Bose–Hubbard model on the simple cubic lattice at filling 2/3

Each site of the infinite simple cubic lattice holds any number of bosons, n = b†b. A site has 6 neighbours.
H = −Σ_⟨ij⟩ K_ij + Σ u_i, with K_ij = b_i†b_j + h.c. and u = 20n(n − 1).
Bound e, the lowest energy per site at mean density ⟨n⟩ = 2/3.

Bounds and percentage ranges are rounded outwards (lower ends down, upper ends up). Gaps and other percentages come from the printed numbers.

Anderson's bound writes H as a sum of overlapping cluster Hamiltonians h, each at least its lowest level. A chemical potential handles the density: replacing u by v = u − 2.68n shifts e by −134/75. Each h conserves N = Σ n, so small N can be diagonalized (levels at or near the minimum are rounded down, to certified floors). For the tail of large N, h is bounded by a sum of one-site floors, since ±K_ij ≤ n_i + n_j.
A bond has h = −K₁₂ + (1/6)(v₁ + v₂). On |1, 1⟩, |2, 0⟩ (symmetrized) it is [−67/75, −2; −2, 433/75]. For N = 0…2 the lowest levels are 0, −1.4467, −1.4474. For whole n the floor is (10/3)n² − 4.78n ≥ 5n − 967/150 on each end, so h ≥ 5N − 967/75, which is at least 2.1066 from N = 3 on. So e ≥ 134/75 + 3 × (−1.4474) ≥ −2.556.

For the star of bonds around a site, let h be 0.51u − 0.66n at the centre, plus the mean of 0.49u − 0.34n − 3K over its 6 neighbours. For N = 0…8 the lowest levels are 0, −1.62, −2.168, −2.495, −2.6566, −2.6567, −2.46, −1.898, 0.632. For whole n the floor is 10.2n² − 13.86n ≥ 2.7n − 6.36 on the centre and (49/30)n² − 2.19n ≥ 2.7n − 977/300 on each of 6 tips, so h ≥ 2.7N − 25.9, which is at least −1.6 from N = 9 on. The stars add up to H with u replaced by u − n, so e ≥ 2/3 − 2.6567 ≥ −1.991.

Trial states bound e from above. The best Gutzwiller product of one-site states that was found has probabilities P(0), P(1), … ≈ 0.343, 0.648, 0.009, <0.001, … with |⟨b⟩| = 0.58. From its unrounded amplitudes, on-site energy 0.376 and hopping −2.032 give e ≤ −1.656. Products of clusters of 2 sites, holding 1/6 of the bonds, give −1.673. Those of 4 sites, holding 1/3 of the bonds, give −1.690.

In the table, a cluster's bonds first have equal weights within a class, each with its share of its ends. Then each u, n and bond gets its own weight. The chemical potential is optimized for every entry. Sectors up to the listed N are certified one by one, on symmetric states, which hold the lowest level by Perron–Frobenius. A double star is a bond and every bond that touches it. Gaps from the reweighted bounds to −1.690 are relative to T = 2.07, the size of the hopping energy in the cluster product.
clusters | sites | N ≤ | states in the largest sector | e ≥ (equal) | e ≥ (reweighted) | gap | seconds
bonds | 2 | 24 | 13 | −2.554 | −2.554 | 42% | 0.05
4-rings | 4 | 7 | 20 | −2.199 | −2.199 | 25% | 0.03
two 4-rings on one bond | 6, 6 | 9 | 518 | −2.138 | −2.112 | 20% | 0.6
stars | 7 | 10 | 125 | −1.995 | −1.990 | 14% | 0.08
double stars | 12 | 17 | 26413 | −1.955 | −1.923 | 11% | 7

Once averaged over the lattice's symmetries, a state has the same ⟨n⟩, ⟨u⟩ and ⟨K⟩ throughout each class, and reweighting exploits that. The optimum of the equally weighted double stars has these uncertified averages:
part | averages | its best share of the class's u or K
α: 2 sites of degree 6 | ⟨n⟩ = 0.67, ⟨u⟩ = 0.393 | 0.62
β: 10 sites of degree 1 | ⟨n⟩ = 0.67, ⟨u⟩ = 0.386 | 0.38
1 bond α–α | ⟨K⟩ = 0.61 | 0.22
10 bonds α–β | ⟨K⟩ = 0.80 | 0.78
After reweighting, ⟨u⟩ = 0.388 on sites and ⟨K⟩ = 0.77 on bonds. Leaving the weights of n, of u or of the bonds unoptimized gives −1.923, −1.929 or −1.955. With all weights free, also making equivalent sites agree on every P(n) up to n = 4 adds nothing visible. At the reweighted optimum (−1.923) the 12-site cluster has N = 8, and P(n) ≈ 0.343, 0.647, 0.010, <0.001, … on a site of degree 6, against 0.343, 0.648, 0.009, <0.001, … in the cluster product. Thus −1.923 ≤ e ≤ −1.690, and the Gutzwiller bound is too high by 1.6% to 13% of T.

With the hopping scaled by s, using reweighted stars:
s | e ≥ | Gutzwiller e ≤ | its largest |⟨b⟩|
1/4 | −0.417 | −0.350 | 0.50
1/2 | −0.891 | −0.740 | 0.52
3/4 | −1.417 | −1.173 | 0.55
5/4 | −2.610 | −2.190 | 0.61
3/2 | −3.272 | −2.777 | 0.64
2 | −4.712 | −4.093 | 0.68
As e is concave in s, the true hopping energy at s = 1 is at least (−4.712 + 1.69)/1 = −3.022 and at most (−1.69 + 0.417)/0.75 < −1.697.